A particle in a convex heptagon

The vertices are A(0, 0), B(6, 0), C(9, 1), D(9, 3), E(8, 9), F(4, 9) and G(0, 5). Bound the lowest eigenvalue λ of the continuum −∇² with hard walls.

Bounds are rounded outwards (lower ones down, upper ones up), and mean energies are rounded up. Gaps and errors come from the printed bounds.

Each side has a linear function d that vanishes on it, and a point's distance from it is d/|∇d|.

side | function | length | value at (5, 4) | length/distance
AB | d₁ = y | 6 | 4 | 3/2
BC | d₂ = 3y + 6 − x | √10 | 13 | 10/13
CD | d₃ = 9 − x | 2 | 4 | 1/2
DE | d₄ = 57 − 6x − y | √37 | 23 | 37/23
EF | d₅ = 9 − y | 4 | 5 | 4/5
FG | d₆ = x + 5 − y | 4√2 | 6 | 4/3
GA | d₇ = x | 5 | 5 | 1

The area is S = 68.5, the perimeter P = 31.902, and the last column adds up to Q = 7.5113. As 7d₁ + d₄ + 6d₆ = 87, the inradius is R ≤ 87/(7 + √37 + 6√2) ≤ 4.034. With j = 2.4048255… the first zero of J₀, the classical inequalities for convex regions give:

name | inequality | bound
Hersch | λ ≥ (π/2R)² | 0.1516
Makai | λ ≥ (πP/4S)² | 0.1337
Faber–Krahn | λ ≥ πj²/S | 0.2652
Pólya–Szegő | λ ≤ j²Q/2S | 0.3171
Pólya | λ ≤ (πP/2S)² | 0.5352

Next, |∇ψ|² = (∂yψ)² + (∂xψ)². The longest chords in these directions are 9×(0, 1) (between F and (4, 0)) and 9×(1, 0) (between D and (0, 3)). On a chord t×v, the squared derivative along v costs at least π²/t², so λ ≥ π²(1/81 + 1/81) ≥ 0.2436.

Barta's bound is the infimum of −∇²φ/φ for a positive φ. With φ = d₁^0.9 d₂^0.1 d₃^0.1 d₄^0.9 d₅^0.8 d₆^0.3 d₇^0.8 that ratio is

0.09/d₁² + 0.9/d₂² + 0.09/d₃² + 3.33/d₄² + 0.16/d₅² + 0.42/d₆² + 0.16/d₇² − 0.54/(d₁d₂) + 1.62/(d₁d₄) + 1.44/(d₁d₅) + 0.54/(d₁d₆) − 0.02/(d₂d₃) − 0.54/(d₂d₄) + 0.48/(d₂d₅) + 0.24/(d₂d₆) + 0.16/(d₂d₇) − 1.08/(d₃d₄) + 0.06/(d₃d₆) + 0.16/(d₃d₇) − 1.44/(d₄d₅) + 2.7/(d₄d₆) + 8.64/(d₄d₇) − 0.48/(d₅d₆) − 0.48/(d₆d₇).

Exact Bernstein coefficients on 17 triangles show it to be at least 0.204. At (4.6, 4.6), where d = (4.6, 15.2, 4.4, 24.8, 4.4, 5, 4.6), it is 0.2052. This bound is below Faber–Krahn's.

Crouzeix–Raviart elements prove λ₂ ≥ 0.650, so Temple's bound is mean − variance/(0.650 − mean). The trial states are d₁d₂d₃d₄d₅d₆d₇ times a polynomial. The mean energy and variance below belong to the polynomial that is best for Temple, and Rayleigh's upper bound has its own.

degree | terms | mean | variance | Temple | Rayleigh | gap/Rayleigh | time
0 | 1 | 0.3200 | 0.05669 | 0.1482 | 0.3200 | 54% | 10 ms
1 | 3 | 0.32523 | 0.05685 | 0.1501 | 0.3109 | 52% | 10 ms
2 | 6 | 0.3178 | 0.05198 | 0.1613 | 0.2955 | 45% | 20 ms
4 | 15 | 0.3281 | 0.04196 | 0.1977 | 0.2892 | 32% | 30 ms
6 | 28 | 0.3284 | 0.03598 | 0.2165 | 0.2869 | 25% | 40 ms
8 | 45 | 0.32502 | 0.0307 | 0.2305 | 0.28591 | 19% | 40 ms

Lehmann–Goerisch with 846 quintic finite-element functions gives 0.2850442 ≤ λ ≤ 0.2850446. Measured from the latter, Temple's error at degree 8 is about 63 times Rayleigh's. At D, with 170.5°, ψ grows as r^1.06, but these polynomials as r².